Moment hierarchy for the spin-1/2 XXZ model on a bond-depleted square lattice, J = (1, 0.5, 0.2, 1), Δ = 1.5

Spins 1/2 with Pauli matrices X, Y, Z sit on an infinite square lattice with 1/8 of its bonds removed. Its 2D cell has four sites (A1, A2, B, C), and A1(1,0) is A1 shifted by (1,0) cells. Each cell's seven bonds form four symmetry classes:
class 1, J₁ = 1: A1–A1(1,0), A2–A2(1,0) (making chains)
class 2, J₂ = 0.5: B–B(1,0) (making chains)
class 3, J₃ = 0.2: A1–C, A2–C(0,1) (making three-site paths)
class 4, J₄ = 1: A1–B, A2–B (making three-site paths)
H = Σ J (XᵢXⱼ + YᵢYⱼ + Δ ZᵢZⱼ) counts each bond once, with Δ = 1.5. Bound the ground-state energy per site, e.

Bounds and proved ranges are rounded outwards (lower ends down, upper ends up). Gaps and percentages come from the printed numbers.

Let t₁, t₂, t₃, t₄ be the means of ⟨XX + YY⟩ over each class and z₁, z₂, z₃, z₄ those of ⟨ZZ⟩ over each class. Then e = 0.5 t₁ + 0.125 t₂ + 0.1 t₃ + 0.5 t₄ + 0.75 z₁ + 0.1875 z₂ + 0.15 z₃ + 0.75 z₄. Averaged over spin rotations about z, a bond has ⟨XX⟩ = ⟨YY⟩ = t/2. One bond splits into blocks with ZZ = −1 and 1, with levels −3.5, 0.5, 1.5 in classes 1 and 4; −1.75, 0.25, 0.75 in class 2; −0.7, 0.1, 0.3 in class 3. Term by term, e ≥ −3.5 − (1/4) × 1.75 − (1/2) × 0.7 = −4.2875.

Any state bounds e from above. These repeat a unit along the given cell vectors, perhaps with commuting or disjoint gates on top, so that interval arithmetic can evaluate them on the infinite lattice.
optimized unit | repeated by | e ≤
eight unentangled spins | (2,0) (0,1) | −1.8375 + 10⁻⁶
eight spins with 14 commuting gates exp(−iθSᶻSᶻ), one a bond, in local axes | (2,0) (0,1) | −2.1361
one 16-site cluster | (4,0) (2,−1) | −2.1220
one 16-site cluster joined by three 4-site gates | (4,0) (0,1) | −2.1639

The matrix ⟨P†Q⟩ over any list of operators is positive semidefinite in every state. A ground state averaged over symmetries keeps its energy, so entries can be equated under translations and 4 point operations, and many vanish or coincide by spin symmetries and time reversal. Optimizing over the remaining entries, or moments, is a semidefinite program, whose dual certificate is verified in interval arithmetic. Lists are centred on A1, B and C, with 1 included, and reach is the sum of an operator's sites' distances from the centre, in bonds. For example, with A1, A1(1,0), C, B as sites 0 to 3, the matrix's real part includes
P \ Q | X₀ | X₁ | X₂ | iZ₀Y₂ | iZ₀Y₃
X₀ | 1 | (1/2)t₁ | (1/2)t₃ | (1/2)t₃ | (1/2)t₄
X₁ | (1/2)t₁ | 1 | ⟨X₁X₂⟩ | 0 | 0
X₂ | (1/2)t₃ | ⟨X₁X₂⟩ | 1 | −z₃ | 0
iZ₀Y₂ | (1/2)t₃ | 0 | −z₃ | 1 | ⟨Y₂Y₃⟩
iZ₀Y₃ | (1/2)t₄ | 0 | 0 | ⟨Y₂Y₃⟩ | 1

rung | operators added (how many at each centre) | moments | e ≥ | relative gap to −2.1639 | seconds
1 | X, Y, Z to reach 1 (15+15+9); H's own bond strings to reach 1 (12+12+6) | 22 | −2.4157 | 12% | <0.1
2 | X, Y, Z to reach 3 (75+75+63); H's own bond strings to reach 3 (42+48+24) | 325 | −2.4157 | 12% | 0.1
3 | other Pauli strings on bonds to reach 1 (24+24+12) | 325 | −2.2431 | 3.7% | 0.2
4 | products of spins two steps apart to reach 2 (126+126+63) | 949 | −2.2186 | 2.5% | 0.6
5 | three-spin products to reach 2 (162+162+27) | 1386 | −2.2074 | 2.0% | 2
6 | other Pauli strings on bonds to reach 5 (192+192+156); three-spin products to reach 4 (486+594+189) | 4282 | −2.1825 | 0.86% | 24
Three-spin products live on connected triples.

Starting from rung 5's −2.2074, each group of operators is either dropped or extended by one shell, and the extensions' gains were used to choose rung 6:
operators | e ≥ if dropped | next reach (how many) | moments | e ≥ if extended
X, Y, Z | −2.2218 | 4 (123+123+111) | 2348 | −2.2035
H's own bond strings | −2.2121 | 5 (96+96+78) | 2187 | −2.2016
other Pauli strings on bonds | −2.2136 | 3 (84+96+48) | 1624 | −2.1992
products of spins two steps apart | −2.2347 | not run | – | –
three-spin products | −2.2186 | 3 (432+486+189) | 2270 | −2.1902
Dropping products of spins two steps apart costs most, 0.0273 or 63% of that rung's gap. Of the extensions that were run, that of three-spin products gains most, 0.0172 or 40% of that rung's gap. Adding other Pauli strings on bonds gained 0.1726 at first, but only 0.0062 of that is lost by dropping them now.

Rung 6 raises the −4.2875 found by hand to −2.1825, with a separate certificate that isn't printed. So −2.1825 ≤ e ≤ −2.1639, which is 0.3264 to 0.3450 below the unentangled state's −1.8375. Quantum Monte Carlo on 960 sites at temperature 1/10 gives an uncertified −2.1675 ± 0.0005, 81% of the way from the lower bound to the upper. Minimizing and maximizing a mean under rung 5 and e ≤ −2.1639 bounds it too.
symmetry-averaged mean | rung 6, uncertified | best trial state | proved range
t₁ | −0.612 | −0.548 | −0.934 to −0.356
t₂ | −0.379 | −0.317 | −0.802 to 0.029
t₃ | −0.226 | −0.138 | not run
t₄ | −0.684 | −0.621 | not run
z₁ | −0.790 | −0.819 | not run
z₂ | −0.748 | −0.785 | not run
z₃ | −0.784 | −0.858 | not run
z₄ | −0.819 | −0.848 | −0.920 to −0.629
XX on A1–B(1,0) (2 steps) | 0.093 | not run | 0.025 to 0.220
XX on A1–C(1,0) (2 steps) | 0.044 | not run | −0.097 to 0.229
XX on A1–A2(1,0) (3 steps) | −0.066 | not run | −0.250 to 0.127
XX on A1–A2(1,−1) (3 steps) | −0.018 | not run | not run
XX on A1–A2(2,0) (4 steps) | 0.046 | not run | not run

At other values of Δ, rung 5 and a state with commuting gates, its repeating unit and angles chosen afresh for each row, give these bounds, beside some of the rung's uncertified means:
Δ | e ≥ | e ≤ | relative gap | z₁ | z₂ | z₃ | z₄ | XX on A1–B(1,0)
0 | −1.4076 | −1.3423 | 4.9% | −0.24 | −0.14 | −0.09 | −0.27 | 0.47
0.5 | −1.5732 | −1.4706 | 7.0% | −0.32 | −0.20 | −0.11 | −0.37 | 0.41
1 | −1.8040 | −1.6270 | 11% | −0.50 | −0.38 | −0.29 | −0.55 | 0.28
2 | −2.7185 | −2.6846 | 1.3% | −0.87 | −0.85 | −0.86 | −0.90 | 0.05
2.5 | −3.2730 | −3.2546 | 0.57% | −0.92 | −0.91 | −0.92 | −0.94 | 0.03
3.5 | −4.4348 | −4.4277 | 0.16% | −0.96 | −0.96 | −0.97 | −0.97 | 0.01